CN¹²⁺ at a bond length of 5, lowest δ state: finding a lower bound with a short, complete proof

An electron moves around two fixed nuclei on the z axis: A, of charge 7, at z = −2.5, and B, of charge 6, at z = 2.5. Its distances are a from A and b from B. E is the lowest level with angular momentum 2 about the z axis. In atomic units, without the constant Coulomb energy between A and B,
  H = −∇²/2 + V, with V = −7/a − 6/b.
A large variational calculation gives a computed E, which guides the searches but is not used in the proofs. The task is to prove a lower bound without a basis set, and to find an upper bound.

The configurations are |a − b| ≤ 5 ≤ a + b. Let c = (a² + b² − 25)/(2ab), the cosine of the angle between the directions to A and B. The lowest state is unique and has no nodes beyond those that its symmetry forces, so it is χ times a function of a and b, where χ = (x + iy)². As ∇²χ = 0, ∇²(χf) = χΔf, where Δf = ∇²f + 2∇χ·∇f/χ. Then
  |∇a|² = 1, |∇b|² = 1, ∇a·∇b = c, Δa = 6/a, Δb = 6/b.

The local energy of φ = χ exp(−S) is
  W = Hφ/φ = V + ΔS/2 − |∇S|²/2.
For any state ψ of this form, integration by parts gives ⟨ψ|H − W|ψ⟩ = ∫|∇ψ − ψ∇φ/φ|²/2 ≥ 0, so E ≥ inf W (Barta's inequality). Here S must be finite inside the region. It may have cusps, but no kink across a surface, which would add a delta function to W. To be checked by hand, the proof must be short, so allow at most 20 terms in the numerator of W minus a constant, as one fraction in a and b. Limits are for ε → 0⁺. Proved bounds are rounded outwards, the window comes from the printed bounds, and its percentage is rounded up.

A beam search adds simple terms to S one at a time, within that limit, with constants sized from the variational calculation. At each step it keeps up to three forms of S, judged by their gap to the computed E and the length of the numerator, and in all it tries about 20. The steps below retrace the winning form, and show in hindsight that all but the last fall short of the final bound. Each new term is compared with others that are picked afterwards, from those that do clearly worse, or from the best few of those that are too long for the search.

Start with S = αa + βb, for which
  W = (3α − 7)/a + 3(β − 2)/b − α²/2 − β²/2 − αβc.
A search over simple configurations finds a few that bound inf W from above.
  At a = 5 + ε, b = ε (at B), εW tends to C₁ = 3β − 6, which must not be negative.
  At a = 1, b = 6 (on the axis, on the side of A), W is W₁ = −α²/2 − αβ − β²/2 + 3α + β/2 − 8.
So inf W ≤ W₁ + 5C₁/6 = −α²/2 − αβ − β²/2 + 3α + 3β − 13 = −17/2 − (α + β − 3)²/2. Whatever the coefficients, that is at most −8.5.

Some candidates for a term γf, with all the coefficients optimized (computed):
  f | terms in the numerator | best γ | inf W
  1/(a + b) | 28 | no gain (meaning under about 1% of what is left to gain)
  ln(10 + ab) | 20 | 6.7 | −4.5
  (a − b)² | 15 | −0.10 | −4.1
The winning form has f = (a − b)², for which Δf = 28 − 12a/b − 12b/a − 4c, so that S = αa + βb + γ(a − b)².
The optimum has α ≈ 1.53, β ≈ 1.00 and γ ≈ −0.102, and gives inf W ≈ −4.06. To leave room to round the coefficients, aim for E ≥ −4.08. No short proof of that is found, so settle for E ≥ −4.1.

Round the coefficients to fractions one at a time, optimizing the rest again. Repeat with larger denominators, and keep the shortest proof found. With S = 3a/2 + 31b/30 − (a − b)²/10,
  ∂S/∂a = 3/2 − (a − b)/5
  ∂S/∂b = 31/30 + (a − b)/5
  ΔS = 9/a + 31/(5b) − 14/5 + 6a/(5b) + 6b/(5a) + 2c/5
Multiply W + 4.1 by D = 1800ab, which is positive, one part at a time:
  D(V + 4.1) = −10800a − 12600b + 7380ab
  DΔS/2 = −4500 + 5580a + 8100b + 1260a² − 2520ab + 1260b²
  D|∇S|²/2 = 9ab(15 − 2a + 2b)² + 3(15 − 2a + 2b)(31 + 6a − 6b)(−25 + a² + b²) + ab(31 + 6a − 6b)²
    = −34875 − 2100a + 2100b + 2295a² + 1186ab + 2295b² + 84a³ − 252a²b + 252ab² − 84b³ − 36a⁴ + 144a³b − 216a²b² + 144ab³ − 36b⁴
  N = D(W + 4.1) = 30375 − 3120a − 6600b − 1035a² + 3674ab − 1035b² − 84a³ + 252a²b − 252ab² + 84b³ + 36a⁴ − 144a³b + 216a²b² − 144ab³ + 36b⁴
Put a = 5v + w and b = 5 − 5v + w, with 0 ≤ v ≤ 1 and w ≥ 0. Then
  N = 4500 − 82000v − 1700w + 522400v² + 1604w² − 804000v³ + 360000v⁴
    Its terms come closest to cancelling near v = 1, w = 0.53, so try simple squares, including some that are small there, and choose among them by linear programming:
    = 997(1 − v)²(2 − 19v)² + 170(3 − 5w)²/3 + 6646v²(1 − v) + 1748v(1 − v²) + 2 + 305v² + 562w²/3 + 83v⁴
In the final forms, every term is a product of squares and of factors that are nonnegative in the allowed ranges, so W ≥ −4.1 everywhere, and E ≥ −4.1.

For an upper bound, try ψ = χP exp(−S), with S = α(a + b) and P a polynomial. With the parameters optimized (computed), a constant polynomial gives −3.215. Add up to three more terms, one at a time, for as long as each closes at least 5% of the gap to the computed E and leaves the working short.
For the first of them, 13 candidates are tried. The best, and a few of those that do clearly worse, would give:
  a³: −3.231
  a²: −3.229
  (a − b)⁴: −3.625
  b²: −3.412
Keep (a − b)⁴.
The other 12 are tried for the next term. The best, (a − b)³, would give −3.860, but no short working is found with it, so it is not kept.

Take S = 5(a + b)/4 and P = 13 + (a − b)⁴. By the variational principle E ≤ ⟨WP² + |∇P|²/2⟩/⟨P²⟩, where ⟨X⟩ is the mean of X with weight |χ|² exp(−2S). Here
  W = V + ΔS/2 − |∇S|²/2 = −13/(4a) − 9/(4b) − 25(1 + c)/16
  P² = 169 + 26a⁴ − 104a³b + 156a²b² − 104ab³ + 26b⁴ + a⁸ − 8a⁷b + 28a⁶b² − 56a⁵b³ + 70a⁴b⁴ − 56a³b⁵ + 28a²b⁶ − 8ab⁷ + b⁸
  |∇P|²/2 = 8(5 + a − b)(5 − a + b)(a − b)⁶/(ab)
Put a = 2.5(λ + μ) and b = 2.5(λ − μ). The volume element times |χ|² is proportional to (1 − μ²)²(λ² − 1)²(λ² − μ²), with μ from −1 to 1 and λ from 1 to ∞. Every integrand is then a polynomial times exp(−kλ), and the integrals Aₙ of λⁿ exp(−kλ) obey Aₙ = A₀ + nAₙ₋₁/k.
With the exact means, ⟨P²⟩ ≈ 3905.7 and ⟨WP² + |∇P|²/2⟩ ≈ −14087, which proves E ≤ −3.606.

Together, −4.1 ≤ E ≤ −3.606, a window of 0.494. The continuum for this symmetry starts at 0, so the state is bound, and the window is at most 14% of its binding energy.